Temple's bound for H₆⁵⁺ as an uneven chain

Nuclei 1–6, each of charge 1, are fixed on the z axis at 0, 0.6, 1.2, 1.8, 2.7 and 3.6. An electron in ℝ³, at distances r₁, …, r₆ from them, has H = −½Δ − 1/r₁ − … − 1/r₆ in atomic units. We enclose its ground energy E from a trial function's mean ⟨H⟩ and variance σ².

Bounds are rounded outwards (lower ones down, upper ones up), and gaps come from the printed numbers. Each basis's ⟨H⟩ and Eckart's numerator are rounded up, and ρ and Eckart's denominator down.

The point group is C∞v, and no two sites are equivalent. The distances, which the sums use unrounded, are
site | to 1 | to 2 | to 3 | to 4 | to 5 | to 6 | others' charge/distance, summed | ⟨H⟩ in its 1s orbital
1 | 0 | 0.6 | 1.2 | 1.8 | 2.7 | 3.6 | 3.70 | −3.18
2 | 0.6 | 0 | 0.6 | 1.2 | 2.1 | 3 | 4.98 | −3.68
3 | 1.2 | 0.6 | 0 | 0.6 | 1.5 | 2.4 | 5.25 | −3.88
4 | 1.8 | 1.2 | 0.6 | 0 | 0.9 | 1.8 | 4.72 | −3.82
5 | 2.7 | 2.1 | 1.5 | 0.9 | 0 | 0.9 | 3.74 | −3.43
6 | 3.6 | 3 | 2.4 | 1.8 | 0.9 | 0 | 2.69 | −2.79

The ground state has no node, so the group leaves it unchanged, and all trial functions below are invariant too. If ρ is at most the next level of that symmetry, then ⟨(H−E)(H−ρ)⟩ ≥ 0, so E ≥ ⟨H⟩ − σ²/(ρ − ⟨H⟩) once ⟨H⟩ < ρ. Birman–Schwinger with N Sturmian shells on each of the 6 sites and a bounded tail certifies these floors under the first three such levels:
N | lowest | second | third | time
2 | −5.53 | −4.63 | −4.11 | 20 ms
4 | −4.96 | −3.89 | −3.08 | 20 ms
6 | −4.89 | −3.79 | −2.92 | 30 ms
8 | −4.87 | −3.77 | −2.89 | 60 ms
12 | −4.87 | −3.76 | −2.87 | 0.2 s
20 | −4.859 | −3.751 | −2.864 | 2.0 s
So take ρ = −3.76.

As a first trial function u, add up
e^(−0.4r₁²) + 3e^(−3r₁²);
−4e^(−0.4r₂²) + 8e^(−3r₂²);
9e^(−0.4r₃²) + 10e^(−3r₃²);
−3e^(−0.4r₄²) + 8e^(−3r₄²);
e^(−0.4r₅²) + 3e^(−3r₅²).
With T = −½Δ and V = T − H, normalized u has ⟨T⟩ = 1.79, ⟨V⟩ = 6.56, ‖Tu‖² = 8.63, 2⟨Tu,Vu⟩ = 32.92 and ⟨V²⟩ = 49.39. So ⟨H⟩ is in [−4.77, −4.76] and σ² = ‖Hu‖² − ⟨H⟩² ≈ 8.63 − 32.92 + 49.39 − 22.70, from unrounded integrals, is at most 2.41, which gives E ≥ −4.77 − 2.41/1 ≥ −7.18.

Now give each site Gaussians with exponents 0.08×2.5ʲ, j = 0–31 for s, 1–10 for p, 1–6 for d and 2–4 for f, and keep their combinations of that symmetry; the interval integrals take 15 s. Temple uses the Ritz vector, and Lehmann's bound is Temple's maximized over the basis, which grows in j or in angular momentum, whichever gives the smaller σ². The split is the percentage of σ² within 0.06 of a site, from 0.06 to 0.6, and beyond 0.6 (uncertified).
basis | size | ⟨H⟩ | σ² ≤ | split | Temple | Lehmann | its gap/(−E)
s, j≤3 | 24 | −4.739 | 2.37 | 34/53/13 | −7.16 | −6.90 | 44%
s, j≤6 | 42 | −4.855 | 0.922 | 84/16/<1 | −5.70 | −5.62 | 16%
s, j≤10 | 66 | −4.857 | 0.181 | 90/10/<1 | −5.03 | −5.02 | 3.4%
s, j≤15 | 96 | −4.8575 | 0.0347 | 49/49/2 | −4.890 | −4.887 | 0.61%
sp, j≤15 | 156 | −4.8579 | 0.0191 | 86/12/2 | −4.876 | −4.875 | 0.35%
sp, j≤20 | 186 | −4.85797 | 0.00448 | 43/50/7 | −4.8621 | −4.8616 | 0.075%
spd, j≤20 | 222 | −4.85802 | 0.00171 | 98/1/1 | −4.8596 | −4.8596 | 0.033%
spd, j≤25 | 252 | −4.858022 | 0.000203 | 85/10/5 | −4.85821 | −4.85821 | 0.0039%
spd, j≤31 | 288 | −4.8580224 | 4.50×10⁻⁵ | 32/43/25 | −4.858064 | −4.858059 | 0.00075%
spdf, j≤31 | 306 | −4.8580224 | 4.47×10⁻⁵ | 32/43/25 | −4.858064 | −4.858058 | 0.00073%
In the last row Temple's bound is 4.47×10⁻⁵/1.10 ≈ 4.1×10⁻⁵ under ⟨H⟩, and beats the Sturmian floor −4.859.

Raising the top exponent from 7.3×10⁶ to 7.1×10⁸ divides σ² by 8.4 and lifts Temple's bound by 0.0014, while the unrounded ⟨H⟩ moves by less than 10⁻⁹. A missing cusp costs variance in proportion to (charge × ψ)² at the site. The best ψ has |ψ| = 0.38 at {1}, |ψ| = 0.81 at {2}, |ψ| = 1.0 at {3}, |ψ| = 0.78 at {4}, |ψ| = 0.28 at {5} and |ψ| = 0.063 at {6}, which, counting every site, predicts shares of 6%, 26%, 40%, 24%, 3% and <1%; within 0.06 of the sites, the row spd, j≤20 has 6%, 26%, 41%, 24%, 3% and <1%.

Leaving out some of the 306 functions moves the two unrounded bounds as follows:
left out | ⟨H⟩ rises by | Lehmann falls by
j>10 | 7.9×10⁻⁶ | 0.14
exponents up to 0.2 | 3.7×10⁻⁶ | 3.1×10⁻⁵
p | 7.1×10⁻⁵ | 0.0041
d | 3.2×10⁻⁵ | 0.0016
f | <10⁻⁸ | 4.1×10⁻⁷
those on {1} | 0.00095 | 0.0045
those on {2} | 0.0044 | 0.015
those on {3} | 0.0067 | 0.26
those on {4} | 0.0041 | 0.028
those on {5} | 0.00097 | 0.0017
those on {6} | 6.0×10⁻⁵ | 0.00032

With ρ = −4.63 from N = 2, Temple's last gap would be 0.00020 in place of 4.1×10⁻⁵. Lehmann's method with two levels under ρ = −2.87 gives E ≥ −4.858042. Its floor for the second level of this symmetry, with the second Ritz value, puts that level in [−3.749556, −3.749517], which is [1.108466, 1.108525] above E. By Eckart's inequality, at most (⟨H⟩ − E)/(ρ − E) ≤ 2.0×10⁻⁵/1.09 ≤ 1.9×10⁻⁵ of the last Ritz vector's squared norm lies outside the true state. Altogether −4.858042 ≤ E ≤ −4.8580224.